BH⁵⁺ at a bond length of 0.15: bounding the mean inverse distance from the nucleus of charge 1 from both sides by a moment bootstrap

An electron moves around two fixed nuclei on the z axis: A, of charge 5, at z = −0.075, and B, of charge 1, at z = 0.075. The boron nucleus is A, not B. The electron's distances are a from A and b from B. E is the ground-state energy. In atomic units, without the constant Coulomb energy between A and B,
  H = −∇²/2 + V, with V = −5/a − 1/b.
Take it as known from a trial state that E ≤ −16.826. The trial state's other means are not bounds, however. The task is to bound the mean inverse distance from the nucleus of charge 1 in the exact state, without a basis set.

The configurations are |a − b| ≤ 0.15 ≤ a + b. Let c = (a² + b² − 0.0225)/(2ab), the cosine of the angle between the directions to A and B. The lowest state is unique and has no nodes, so it is a function of a and b. With Δ = ∇²,
  |∇a|² = 1, |∇b|² = 1, ∇a·∇b = c, Δa = 2/a, Δb = 2/b.
The quantity to bound is the mean of O = 1/b. In the trial state, which comes from a large variational calculation, this mean is about 4.59 (computed).

Let ψ be the lowest state, ⟨X⟩ the mean of X with weight |ψ|², and g = ∇ ln ψ. For any function f, ⟨f(H − E)⟩ = 0, which after integrating by parts reads
  ⟨f|g|²/2 + f(V − E) − Δf/4⟩ = 0.
For any vector field Y, integrating by parts gives
  ⟨Y·g + div Y/2⟩ = 0,
where div(h∇v) = ∇h·∇v + hΔv. Here Y and ∇f must stay bounded near the charges, have no jumps, and grow at most like a power, so that no boundary term is left. The bootstrap keeps a few of these identities, forgets that they come from a wave function, and allows any probability distribution of the configuration and of g that satisfies them. The bound is the most extreme mean of any allowed distribution. An identity that this distribution already satisfies can't improve it alone. One that it violates may not either, if other distributions tie with it. To prove a bound, add the identities with multipliers, so that f and Y become sums. Completing the square in g gives
  ⟨f(V − E) − Δf/4 + div Y/2 − |Y|²/(2f)⟩ ≤ 0, provided that f ≥ 0.
As f ≥ 0, this stays true with E raised to −16.826. Call the function in these brackets U. Then if O + U ≥ C everywhere, ⟨O⟩ ≥ C, and if O − U ≤ C everywhere, ⟨O⟩ ≤ C. “Proved” means that this was verified rigorously for all configurations by Bernstein subdivision. Proved bounds are rounded outwards. Limits are for ε → 0⁺, and a vanishing probability can still add to a mean that is large there. The distributions are rounded, so they meet even the kept identities only to within about 3% of their terms.

Each round scans a list of 27 simple identities for single additions, taking each f with its matching Y. It also looks for groups, by adding all the identities up to some degree and, if they gain, dropping the least useful in turn. It sets aside additions that gain too little, are numerically doubtful, or would bring more than 6 new identities or 14 in all. Of the rest it keeps the one with the largest estimate of ln(old gap/new gap)/(n + 1), even if another has a better bound. Here n is the number of identities added, and the gap is to the trial state's mean of O. Any other additions shown are picked afterwards, and only if their bounds are worse and don't nearly tie. The tests on the distributions also come afterwards, and play no part in the choice.

First the lower bound. Start with (1), (2) and (3):
  (1) f = 1: ⟨|g|²⟩/2 − 5⟨1/a⟩ − ⟨1/b⟩ − E = 0.
  (2) Y = ∇a: ⟨∇a·g⟩ + ⟨1/a⟩ = 0.
  (3) Y = ∇b: ⟨∇b·g⟩ + ⟨1/b⟩ = 0.
With f = 1 and Y = 5∇a, ⟨O⟩ ≥ 4.32 is proved.
The allowed distribution with the smallest ⟨O⟩ is about this one (computed), which no wave function has:
  probability 0.71 at a = 0.45, b = 0.3 (on the axis, on the side of B), with g = −5∇a
  probability 0.29 at a = 0.16, b = 0.16 (in the midplane), with g = −5∇a
  probability 1.6ε at a = ε, b = 0.15 + ε (at A), with g = −5∇a
  probability 0.16ε at a = 0.15 + ε, b = ε (at B), with g = −5∇a

Round 1. Some of the candidate identities, tested on this distribution with E = −16.826:
  (4) f = a: ⟨a|g|²⟩/2 − ⟨1/a⟩/2 − 5 − ⟨a/b⟩ − E⟨a⟩ = 0.
    Here the left side is 4.57 − 2.50 − 5.00 − 1.38 + 6.16 ≈ 1.85.
  (5) Y = a∇a: ⟨a∇a·g⟩ + 3/2 = 0.
    Here the left side is −1.83 + 1.50 ≈ −0.33.
  (6) Y = a∇b: ⟨a∇b·g⟩ + ⟨a/b⟩ + ⟨c⟩/2 = 0.
    Here the left side is −1.73 + 1.38 + 0.44 ≈ 0.09.
  (7) f = b²: ⟨b²|g|²⟩/2 − 3/2 − 5⟨b²/a⟩ − ⟨b⟩ − E⟨b²⟩ = 0.
    Here the left side is 0.89 − 1.50 − 1.12 − 0.26 + 1.20 ≈ −0.79.
  (8) Y = b²∇a: ⟨b²∇a·g⟩ + ⟨b²/a⟩ + ⟨bc⟩ = 0.
    Here the left side is −0.357 + 0.224 + 0.239 ≈ 0.106.
  (9) Y = b²∇b: ⟨b²∇b·g⟩ + 2⟨b⟩ = 0.
    Here the left side is −0.340 + 0.519 ≈ 0.179.
  (10) f = b: ⟨b|g|²⟩/2 − ⟨1/b⟩/2 − 1 − 5⟨b/a⟩ − E⟨b⟩ = 0.
    Here the left side is 3.24 − 2.17 − 1.00 − 5.02 + 4.36 ≈ −0.59.
  (11) Y = b∇a: ⟨b∇a·g⟩ + ⟨b/a⟩ + ⟨c⟩/2 = 0.
    Here the left side is −1.30 + 1.00 + 0.44 ≈ 0.14.
  (12) Y = b∇b: ⟨b∇b·g⟩ + 3/2 = 0.
    Here the left side is −1.20 + 1.50 ≈ 0.30.
Adding identities to those kept so far would give (computed):
  (4), (5) and (6): ⟨O⟩ ≥ 4.388
  (7), (8) and (9): no gain (meaning under about 1% of what is left to gain)
  (4), (5), (10), (11) and (12): ⟨O⟩ ≥ 4.543
  (10), (11) and (12): ⟨O⟩ ≥ 4.471
Keep (4), (5), (10), (11) and (12). Leaving one of them out would give, for example (computed):
  (5), (10), (11) and (12) alone: ⟨O⟩ ≥ 4.515
  (4), (10), (11) and (12) alone: ⟨O⟩ ≥ 4.508
With f = 1.111 − 0.27a + 1.477b and Y = (5.315 − 1.7a + 8.1b)∇a + (0.887 + 0.6b)∇b, ⟨O⟩ ≥ 4.54 is proved.
The allowed distribution with the smallest ⟨O⟩ is about this one (computed), which no wave function has:
  probability 0.4 at a = 0.24, b = 0.39 (on the axis, on the side of A), with g = −4.97∇a − 0.69∇b
  probability 0.35 at a = 0.352, b = 0.213 (on the side of B), with g = −4.84∇a − 0.76∇b
  probability 0.25 at a = 0.089, b = 0.133 (on the side of A), with g = −4.86∇a − 0.75∇b
  probability 0.028ε at a = 1/ε, b = 1/ε + 0.15 (far away, on the axis, on the side of A), with g = −5.3∇a − 0.5∇b

Round 2. Some of the candidate identities, tested on this distribution with E = −16.826:
  (7) as above.
    Here the left side tends to +∞.
  (8) as above.
    Here the left side tends to −∞.
  (9) as above.
    Here the left side tends to −∞.
  (6) as above.
    Here the left side is −1.41 + 0.99 + 0.39 ≈ −0.03.
  (13) f = ab: ⟨ab|g|²⟩/2 − ⟨a/b⟩/2 − ⟨b/a⟩/2 − ⟨a⟩ − 5⟨b⟩ − ⟨c⟩/2 − E⟨ab⟩ = 0.
    Here the left side tends to +∞.
  (14) Y = ab∇a: ⟨ab∇a·g⟩ + 3⟨b⟩/2 + ⟨ac⟩/2 = 0.
    Here the left side tends to −∞.
  (15) Y = ab∇b: ⟨ab∇b·g⟩ + 3⟨a⟩/2 + ⟨bc⟩/2 = 0.
    Here the left side tends to −∞.
  (16) f = a²: ⟨a²|g|²⟩/2 − 3/2 − ⟨a²/b⟩ − 5⟨a⟩ − E⟨a²⟩ = 0.
    Here the left side tends to +∞.
  (17) Y = a²∇a: ⟨a²∇a·g⟩ + 2⟨a⟩ = 0.
    Here the left side tends to −∞.
  (18) Y = a²∇b: ⟨a²∇b·g⟩ + ⟨a²/b⟩ + ⟨ac⟩ = 0.
    Here the left side tends to −∞.
Adding identities to those kept so far would give (computed):
  (7), (8) and (9): ⟨O⟩ ≥ 4.578
  (6): ⟨O⟩ ≥ 4.543
  (13), (14) and (15): ⟨O⟩ ≥ 4.546
  (16), (17) and (18): ⟨O⟩ ≥ 4.548
Keep (7), (8) and (9). Leaving one of them out would give, for example (computed):
  (7) and (9) alone: ⟨O⟩ ≥ 4.544
  (7) and (8) alone: ⟨O⟩ ≥ 4.564
With f = 1.01495 − 0.061a + 1.2743b + 0.345b² and Y = (4.997 − 0.6a + 6.5b + 3b²)∇a + (0.657 + 1.47b − b²)∇b, ⟨O⟩ ≥ 4.5775 is proved.
The allowed distribution with the smallest ⟨O⟩ is about this one (computed), which no wave function has:
  probability 0.465 at a = 0.36, b = 0.41 (on the side of A), with g = −5.05∇a − 0.69∇b
  probability 0.36 at a = 0.182, b = 0.144 (on the side of B), with g = −4.93∇a − 0.71∇b
  probability 0.12 at a = 0.06, b = 0.21 (on the axis, on the side of A), with g = −4.99∇a − 0.71∇b
  probability 0.03 at a = 0.74, b = 0.78 (on the side of A), with g = −5.27∇a − 0.55∇b
  probability 0.025 at a = 0.08, b = 0.07 (between A and B, on the side of B), with g = −4.92∇a − 0.69∇b

Round 3. Some of the candidate identities, tested on this distribution with E = −16.826:
  (13) as above.
    Here the left side is 1.57 − 0.48 − 0.64 − 0.26 − 1.46 − 0.39 + 1.63 ≈ −0.03.
  (14) as above.
    Here the left side is −0.551 + 0.439 + 0.111 ≈ −0.001.
  (15) as above.
    Here the left side is −0.512 + 0.396 + 0.128 ≈ 0.012.
  (18) as above.
    Here the left side is −0.465 + 0.255 + 0.222 ≈ 0.012.
  (6) as above.
    Here the left side is −1.30 + 0.95 + 0.39 ≈ 0.04.
  (19) f = a³: ⟨a³|g|²⟩/2 − 3⟨a⟩ − ⟨a³/b⟩ − 5⟨a²⟩ − E⟨a³⟩ = 0.
    Here the left side is 0.590 − 0.793 − 0.084 − 0.446 + 0.607 ≈ −0.126.
  (20) Y = a³∇a: ⟨a³∇a·g⟩ + 5⟨a²⟩/2 = 0.
    Here the left side is −0.206 + 0.223 ≈ 0.017.
  (21) Y = a³∇b: ⟨a³∇b·g⟩ + ⟨a³/b⟩ + 3⟨a²c⟩/2 = 0.
    Here the left side is −0.195 + 0.084 + 0.120 ≈ 0.009.
Adding identities to those kept so far would give (computed):
  (13), (14) and (15): ⟨O⟩ ≥ 4.5816
  (18): ⟨O⟩ ≥ 4.5783
  (6): ⟨O⟩ ≥ 4.5790
  (19), (20) and (21): ⟨O⟩ ≥ 4.5793
Keep (13), (14) and (15). Leaving one of them out would give, for example (computed):
  (13) and (15) alone: ⟨O⟩ ≥ 4.5803
  (13) and (14) alone: ⟨O⟩ ≥ 4.5795
With f = 1.01769 − 0.211a + 1.4351b + 0.355ab − 0.06b² and Y = (4.9317 − 1.2a + 7.5b + 1.1ab + b²)∇a + (0.742 + 1.1b + ab − 1.4b²)∇b, ⟨O⟩ ≥ 4.5812 is proved.

Now the upper bound. Start with (1), (2) and (3).
With f = 0.7 and Y = 3.5∇a + 1.7∇b, ⟨O⟩ ≤ 7.6 is proved.
The allowed distribution with the largest ⟨O⟩ is about this one (computed), which no wave function has:
  probability 1 at a = 0.5, b = 0.65 (on the axis, on the side of A), with g = −5∇a − 2.43∇b
  probability 6ε at a = 0.15 + ε, b = ε (at B), with g = −5∇a − 2.43∇b
  probability 5.5ε at a = ε, b = 0.15 + ε (at A), with g = −5∇a − 2.43∇b

Round 1. Some of the candidate identities, tested on this distribution with E = −16.826:
  (16) as above.
    Here the left side is 6.90 − 1.50 − 0.52 − 2.50 + 4.21 ≈ 6.59.
  (17) as above.
    Here the left side is −1.86 + 1.00 ≈ −0.86.
  (18) as above.
    Here the left side is −1.86 + 0.52 + 0.50 ≈ −0.84.
  (4) as above.
    Here the left side is 13.8 − 3.8 − 5.0 − 1.7 + 8.4 ≈ 11.7.
  (5) as above.
    Here the left side is −3.72 + 1.50 ≈ −2.22.
  (6) as above.
    Here the left side is −3.72 + 1.67 + 0.50 ≈ −1.55.
  (10) as above.
    Here the left side is 17.9 − 3.8 − 1.0 − 10.6 + 10.9 ≈ 13.4.
  (11) as above.
    Here the left side is −4.83 + 2.13 + 0.50 ≈ −2.20.
  (12) as above.
    Here the left side is −4.83 + 1.50 ≈ −3.33.
Adding identities to those kept so far would give (computed):
  (16), (17) and (18): ⟨O⟩ ≤ 7.38
  (4), (5) and (6): ⟨O⟩ ≤ 7.16
  (5), (10), (11) and (12): ⟨O⟩ ≤ 5.44
Keep (5), (10), (11) and (12). Leaving one of them out would give, for example (computed):
  (10), (11) and (12) alone: ⟨O⟩ ≤ 7.18
  (5), (10) and (11) alone: ⟨O⟩ ≤ 7.21
With f = 0.901 + 0.01b and Y = (3.6 − 2.6a + 6.1b)∇a + (2.2 − 3.5b)∇b, ⟨O⟩ ≤ 5.48 is proved.
The allowed distribution with the largest ⟨O⟩ is about this one (computed), which no wave function has:
  probability 0.67 at a = 0.159, b = 0.21 (on the side of A), with g = −4.95∇a − 1.62∇b
  probability 0.21 at a = 0.25, b = 0.1 (on the axis, on the side of B), with g = −3.95∇a − 2.05∇b
  probability 0.12 at a = 0.72, b = 0.87 (on the axis, on the side of A), with g = −7.73∇a + 0.93∇b
  probability 0.86ε at a = ε, b = 0.15 + ε (at A), with g = −5∇a − 1.86∇b
  probability 0.004ε at a = 1/ε + 0.15, b = 1/ε (far away, on the axis, on the side of B), with g = −350∇a + 350∇b

Round 2. Some of the candidate identities, tested on this distribution with E = −16.826:
  (13) as above.
    Here the left side tends to +∞.
  (14) as above.
    Here the left side is −0.679 + 0.405 + 0.109 ≈ −0.165.
  (15) as above.
    Here the left side is −0.657 + 0.374 + 0.114 ≈ −0.169.
  (22) f = b³: ⟨b³|g|²⟩/2 − 3⟨b⟩ − 5⟨b³/a⟩ − ⟨b²⟩ − E⟨b³⟩ = 0.
    Here the left side tends to +∞.
  (23) Y = b³∇a: ⟨b³∇a·g⟩ + ⟨b³/a⟩ + 3⟨b²c⟩/2 = 0.
    Here the left side tends to +∞.
  (24) Y = b³∇b: ⟨b³∇b·g⟩ + 5⟨b²⟩/2 = 0.
    Here the left side tends to +∞.
  (4) as above.
    Here the left side is 4.99 − 3.04 − 5.00 − 1.13 + 4.20 ≈ 0.02.
  (6) as above.
    Here the left side is −1.45 + 1.13 + 0.40 ≈ 0.08.
Adding identities to those kept so far would give (computed):
  (13), (14) and (15): ⟨O⟩ ≤ 5.27
  (22), (23) and (24): ⟨O⟩ ≤ 5.15
  (4) and (6): ⟨O⟩ ≤ 5.37
Keep (22), (23) and (24). With f = 0.858 − 1.3b + 0.5b³ and Y = (3.4 − 2.5a − 0.5b + 2b³)∇a + (1.44 − 4b + 0.02b³)∇b, ⟨O⟩ ≤ 5.16 is proved.
The allowed distribution with the largest ⟨O⟩ is about this one (computed), which no wave function has:
  probability 0.484 at a = 0.183, b = 0.215 (on the side of A), with g = −4.89∇a − 0.99∇b
  probability 0.3 at a = 0.362, b = 0.474 (on the side of A), with g = −8.37∇a + 1.5∇b
  probability 0.2 at a = 0.244, b = 0.094 (on the axis, on the side of B), with g = −3.73∇a − 1.45∇b
  probability 0.016 at a = 0.01, b = 0.14 (between A and B, on the side of A), with g = −4.89∇a − 1.3∇b

Round 3. Some of the candidate identities, tested on this distribution with E = −16.826:
  (15) as above.
    Here the left side is −0.451 + 0.369 + 0.115 ≈ 0.033.
  (9) as above.
    Here the left side is −0.556 + 0.535 ≈ −0.021.
  (6) as above.
    Here the left side is −1.37 + 1.16 + 0.41 ≈ 0.20.
Adding identities to those kept so far would give (computed):
  (15): ⟨O⟩ ≤ 5.02
  (9): ⟨O⟩ ≤ 5.13
  (6): ⟨O⟩ ≤ 4.85
Keep (6). With f = 0.999 − 1.64b + 0.7b³ and Y = (4.49 − 2.1a − 4.4b − 0.9b³)∇a + (0.94 + 2.2a − 4b + 4b³)∇b, ⟨O⟩ ≤ 4.87 is proved.
The allowed distribution with the largest ⟨O⟩ is about this one (computed), which no wave function has:
  probability 0.474 at a = 0.113, b = 0.185 (on the side of A), with g = −4.9∇a − 0.68∇b
  probability 0.3 at a = 0.377, b = 0.473 (on the side of A), with g = −5.12∇a − ∇b
  probability 0.13 at a = 0.24, b = 0.09 (on the axis, on the side of B), with g = −4.21∇a − 1.3∇b
  probability 0.095 at a = 0.56, b = 0.41 (on the axis, on the side of B), with g = −3.86∇a − 2.15∇b
  probability 0.001 at a = 0.84, b = 0.84 (in the midplane), with g = 41.4∇a − 49.6∇b

Round 4. Some of the candidate identities, tested on this distribution with E = −16.826:
  (13) as above.
    Here the left side is 1.62 − 0.50 − 0.64 − 0.25 − 1.41 − 0.40 + 1.49 ≈ −0.09.
  (15) as above.
    Here the left side is −0.505 + 0.378 + 0.120 ≈ −0.007.
  (16) as above.
    Here the left side is 1.57 − 1.50 − 0.28 − 1.26 + 1.46 ≈ −0.01.
  (17) as above.
    Here the left side is −0.517 + 0.504 ≈ −0.013.
  (18) as above.
    Here the left side is −0.501 + 0.280 + 0.225 ≈ 0.004.
  (14) as above.
    Here the left side is −0.530 + 0.422 + 0.113 ≈ 0.005.
Adding identities to those kept so far would give (computed):
  (16), (17) and (18): ⟨O⟩ ≤ 4.815
  (15): ⟨O⟩ ≤ 4.826
  (13), (14) and (15): ⟨O⟩ ≤ 4.742
Keep (13), (14) and (15). Leaving one of them out would give, for example (computed):
  (13) and (15) alone: ⟨O⟩ ≤ 4.769
  (13) and (14) alone: ⟨O⟩ ≤ 4.839
With f = 1.048 − 1.43b + 0.09ab + 0.35b³ and Y = (4.89 − 4.1a − 4.2b + 10ab − 4b³)∇a + (0.793 + 3.8a − 2.1b − 11ab + 6b³)∇b, ⟨O⟩ ≤ 4.75 is proved.

Together, 4.5812 ≤ ⟨O⟩ ≤ 4.75.